Quantum bond vibrations in a C₁₄H₈ skeleton with one four-membered ring, one five-membered ring and two six-membered rings

In a Su–Schrieffer–Heeger model without Coulomb terms, 14 π electrons in all, each of spin ½, move on 14 carbon atoms, bonded along 1–2–3–4–5–6–7–8–9–10–11–12–5, 1–14–13–3, 2–7, 6–9. The one-electron matrix h has −t on each of the 17 bonds, and each t is the coordinate of its own untruncated oscillator, with the potential (t − 1)²/κ and the quantum ω. In units of an unstrained bond's hopping, κ = 0.6 and ω = 0.2. Enclose the ground energy E, counted from the free oscillators' zero-point energy.

Bounds are rounded outwards (lower ones down, upper ones up), and both terms of a bond's energy are rounded so as to lower it. The tables' gaps come from the printed numbers.

At t = 1, det(x + h) = x¹⁴ − 17x¹² + 108x¹⁰ − 2x⁹ − 326x⁸ + 20x⁷ + 485x⁶ − 60x⁵ − 326x⁴ + 60x³ + 72x² − 12x − 1. The occupied Hückel levels are −2.582, −2.057, −1.669, −1.322, −0.876, −0.773, −0.236, which before rounding give −19.029. A Lewis structure that doubles 1–2, 3–4, 5–12, 6–9, 7–8, 10–11, 13–14, at t = 1.6, gives E ≤ −7·2.6 = −18.2.

At any geometry the electrons' energy is at least −tr|X|, with X = h − μ, and tr|X| ≤ tr(A + XA⁻¹X)/2 for every matrix A > 0. That is quadratic in the t's, so H lies above a set of softened harmonic oscillators. For μ = 0 and a diagonal A, each atom adds −A/2. A bond gains −ct², with c the mean of 1/A on its two atoms, and its ground energy is −c/(1 − κc) + (ω/2)(√(1 − κc) − 1).
A = 2.2, as in McClelland's bound, gives E ≥ −14·1.1 − 17(0.625 + 0.0148) = −26.2766. Better, take A = 2 on the eight atoms with two bonds and 2.4 on the six atoms with three bonds:
four bonds of type 2–2: c = 1/2, 1 − κc = 7/10, energy −0.7143 − 0.0164
eight bonds of type 2–3: c = 11/24, 1 − κc = 29/40, energy −0.6322 − 0.0149
five bonds of type 3–3: c = 5/12, 1 − κc = 3/4, energy −0.5556 − 0.0134
So E ≥ −(8·2 + 6·2.4)/2 − 4·0.7307 − 8·0.6471 − 5·0.569 = −26.1446.

From above, relaxing the bonds to t = 1 + κp, with p the bond order, moves the levels to −3.39, −2.77, −2.23, −1.81, −1.22, −1.06, −0.46, at an elastic cost of 3.454. From the unrounded levels, that determinant gives E ≤ −22.413, and mixing in states with one phonon and one electron–hole pair gives E ≤ −22.517 (30 ms). The unrounded levels' HOMO–LUMO gap goes from 0.298 to 0.658. The tables give upper minus lower bound relative to the upper bound's gain over Hückel, here 3.488. The choice A = |X|, with μ at the Fermi level, makes the inequality exact at one geometry. At the relaxed one its diagonal is 1.68, 2.05, 2.10, 1.65, 2.16, 1.87, 1.98, 1.44, 2.02, 1.79, 1.85, 1.76, 1.68, 1.82. The first two rows are worked above, and the last bound is a separate certificate with a full matrix A.
A | E ≥ | gap
a number | −26.2766 | 108%
by number of bonds | −26.1446 | 104%
|X| with every t ≈ 1.33 | no bound: the oscillators are unstable | undefined
|X| at the relaxed geometry | no bound: the oscillators are unstable | undefined
optimized (20 ms) | −22.948 | 12%

The optimized A leaves frequencies of 0.36 to 0.88 times ω. Against the determinant it loses 0.535, 9.5% of that in the potential's minimum and 90.5% in zero-point energy, while the phonon admixture gains 0.104. Uncertified:
bonds | Hückel p | relaxed t | mean t in the lower bound
1–2 | 0.61 | 1.41 | 1.36
1–14 | 0.61 | 1.32 | 1.35
2–3 | 0.44 | 1.24 | 1.25
2–7 | 0.52 | 1.27 | 1.30
3–4 | 0.64 | 1.43 | 1.40
3–13 | 0.52 | 1.27 | 1.29
4–5 | 0.54 | 1.28 | 1.30
5–6 | 0.60 | 1.39 | 1.36
5–12 | 0.50 | 1.30 | 1.30
6–7 | 0.33 | 1.14 | 1.19
6–9 | 0.48 | 1.31 | 1.27
7–8 | 0.65 | 1.47 | 1.38
8–9 | 0.36 | 1.15 | 1.21
9–10 | 0.70 | 1.44 | 1.41
10–11 | 0.58 | 1.33 | 1.35
11–12 | 0.75 | 1.46 | 1.44
13–14 | 0.70 | 1.46 | 1.42

one change | range of relaxed t | E ≥, relaxed A | E ≥, optimized A | E ≤ | gap
ω = 0.03 | as above | unstable | −22.507 | −22.430 | 2.3%
ω = 0.3 | as above | unstable | −23.182 | −22.561 | 18%
ω = 0.5 | as above | unstable | −23.617 | −22.639 | 27%
ω = 1 | as above | unstable | −24.588 | −22.791 | 48%
κ = 0.1 | 1.03 to 1.08 | −19.713 | −19.706 | −19.608 | 17%
κ = 0.2 | 1.06 to 1.15 | −20.387 | −20.367 | −20.187 | 16%
κ = 0.3 | 1.09 to 1.23 | −21.055 | −21.019 | −20.767 | 14%
κ = 1.2 | 1.20 to 2.04 | unstable | −26.776 | −26.097 | 9.6%
κ = 1.5 | 1.22 to 2.35 | unstable | −28.700 | −27.933 | 8.6%